Self-gravitating matter in 2D: 25 fermions with 7, 6, 6 and 6 in four internal states

In the 2D continuum, with ħ = G = m = 1, 25 fermions with 7, 6, 6 and 6 in four internal states have H = Σ pᵢ²/2 − Σ 1/rᵢⱼ, with 300 pairs. Bound the lowest energy E at zero total momentum.

Final and intermediate bounds are rounded outwards (lower ones down, upper ones up). Gaps come from the printed bounds.

1. Pairs. Since Σ pᵢ² = Σ (pᵢ − pⱼ)²/25, H is 2/25 of a sum over pairs of −∇² − 25/(2r), whose lowest even and odd levels are −625/4 and −625/36. Ignoring the Pauli principle, E ≥ −24·(625/4) = −3750.
The swaps of internal states sum to at least the total content (column − row) of the Young diagram with rows 7, 6, 6, 6, which is 21 + 9 + 3 − 3 = 30. So on average at least 165 pairs are odd in space, and E ≥ −(2/25)(135·(625/4) + 165·(625/36)) = −5750/3 ≥ −1916.7.

2. Each particle as a nucleus. Following Lévy-Leblond, H = Σᵢ Σⱼ (pⱼ²/48 − 1/(2rᵢⱼ)) over j ≠ i. For each i the other 24 are independent fermions with levels −3/n², where n = 1/2, 3/2, 5/2, … has 1, 3, 5, … orbitals.
For 25 choices of i they fill the shells as 4, 12, 8, and Σ 1/n² = 4/(1/4) + 12/(9/4) + 8/(25/4) = 1696/75.
So E ≥ −3·(25·(1696/75)) = −1696.

3. A determinant. Fill the unit oscillator's orbitals, labelled by right and left circular quanta: (0,0) (1,0) (0,1) (2,0) (1,1) (0,2) (2,1) for one internal state; (0,0) (1,0) (0,1) (2,0) (1,1) (0,2) for three internal states. The pair distribution follows from the form factors ⟨a|e^(ik·r)|b⟩, quoted without e^(−x/2), where x = k²/2. Each mode contributes the Laguerre polynomial Lₙ(y) on the diagonal, and the squared modulus (m!/n!)y^(n−m)[Lₘ^(n−m)(y)]² between m < n quanta, with y = x/2.
The diagonal form factors sum to 25 − 35x/2 + 21x²/8 − x³/16, whose square is 625 − 875x + 875x²/2 − 95x³ + 581x⁴/64 − 21x⁵/64 + x⁶/256.
Exchange removes the sum of all squared moduli, 7 + 15x²/4 − x³/2 + 13x⁴/64 − x⁵/64 + x⁶/256 (one internal state) and 6 + 4x² − x³ + x⁴/4 (each of three internal states).
Halving the rest, Σ⟨e^(ik·rᵢⱼ)⟩ = (300 − 875x/2 + 1687x²/8 − 183x³/4 + 65x⁴/16 − 5x⁵/32)e^(−x). By Fourier transformation, xʲe^(−x) adds to ⟨rˢ⟩ the Gaussian's value times (−s/2)(1 − s/2)…(j − 1 − s/2).
In Σ⟨1/rᵢⱼ⟩ the powers of x count as 1, 1/2, 3/4, 15/8, … times √(π/2), which gives (300 − 875/4 + 5061/32 − 2745/32 + 6825/256 − 4725/1024)·√(π/2) ≥ 220.17.
No particle can lose a quantum, so the centre of mass is in its ground state, and the relative motion has the oscillator energy 35 + 24 = 59, half of it kinetic.
The best dilation gives E ≤ −220.17²/118 ≤ −410.8. Jensen's inequality with Σ⟨rᵢⱼ²⟩ = 1475 would have given only −300³/(1475·118) ≤ −155.1.

Result: −1696 ≤ E ≤ −410.8. Relative to the trial state's total binding, 410.8, the gaps are 813% (pairs), 367% (even and odd pairs) and 313% (Lévy-Leblond). As bosons in one Gaussian, the 25 would reach −(300·√(π/2))²/48 ≤ −2945.2, so the Pauli principle costs at least 1249.2.

Second case. With ħ = G = m = 1, 25 fermions with 5, 4, 4, 4, 4 and 4 in six internal states have H = Σ pᵢ²/2 − Σ 1/rᵢⱼ, with 300 pairs.

1. Pairs. Since Σ pᵢ² = Σ (pᵢ − pⱼ)²/25, H is 2/25 of a sum over pairs of −∇² − 25/(2r), whose lowest even and odd levels are −625/4 and −625/36. Ignoring the Pauli principle, E ≥ −24·(625/4) = −3750.
The swaps of internal states sum to at least the total content (column − row) of the Young diagram with rows 5, 4, 4, 4, 4, 4, which is 10 + 2 − 2 − 6 − 10 − 14 = −20. So on average at least 140 pairs are odd in space, and E ≥ −(2/25)(160·(625/4) + 140·(625/36)) = −19750/9 ≥ −2194.5.

2. Each particle as a nucleus. Following Lévy-Leblond, H = Σᵢ Σⱼ (pⱼ²/48 − 1/(2rᵢⱼ)) over j ≠ i. For each i the other 24 are independent fermions with levels −3/n², where n = 1/2, 3/2, 5/2, … has 1, 3, 5, … orbitals.
For five choices of i they fill the shells as 6, 18, and Σ 1/n² = 6/(1/4) + 18/(9/4) = 32.
For 20 choices of i they fill the shells as 6, 17, 1, and Σ 1/n² = 6/(1/4) + 17/(9/4) + 1/(25/4) = 7136/225.
So E ≥ −3·(5·32 + 20·(7136/225)) = −35744/15 ≥ −2383.0.

3. A determinant. Fill the unit oscillator's orbitals, labelled by right and left circular quanta: (0,0) (1,0) (0,1) (2,0) (1,1) for one internal state; (0,0) (1,0) (0,1) (1,1) for five internal states. The squared form factors between different orbitals are x/2 for (0,0)(1,0), (0,0)(0,1); x²/8 for (0,0)(2,0); x²/4 for (0,0)(1,1), (1,0)(0,1); x − x²/2 + x³/16 for (1,0)(2,0); x/2 − x²/2 + x³/8 for (1,0)(1,1), (0,1)(1,1); x³/16 for (0,1)(2,0); x²/2 − x³/4 + x⁴/32 for (2,0)(1,1).
The diagonal form factors sum to 25 − 13x + 13x²/8, whose square is 625 − 650x + 1001x²/4 − 169x³/4 + 169x⁴/64.
Exchange removes the sum of all squared moduli, 5 + 5x²/2 − x³/2 + 9x⁴/64 (one internal state) and 4 + x² + x⁴/16 (each of five internal states).
Halving the rest, Σ⟨e^(ik·rᵢⱼ)⟩ = (300 − 325x + 971x²/8 − 167x³/8 + 35x⁴/32)e^(−x).
In Σ⟨1/rᵢⱼ⟩ the powers of x count as 1, 1/2, 3/4, 15/8, … times √(π/2), which gives (300 − 325/2 + 2913/32 − 2505/64 + 3675/512)·√(π/2) ≥ 246.36.
No particle can lose a quantum, so the centre of mass is in its ground state, and the relative motion has the oscillator energy 26 + 24 = 50, half of it kinetic.
The best dilation gives E ≤ −246.36²/100 ≤ −606.9. Jensen's inequality with Σ⟨rᵢⱼ²⟩ = 1250 would have given only −300³/(1250·100) = −216.

Result: −2194.5 ≤ E ≤ −606.9. Relative to the trial state's total binding, 606.9, the gaps are 518% (pairs), 262% (even and odd pairs) and 293% (Lévy-Leblond). As bosons in one Gaussian, the 25 would reach −(300·√(π/2))²/48 ≤ −2945.2, so the Pauli principle costs at least 750.7.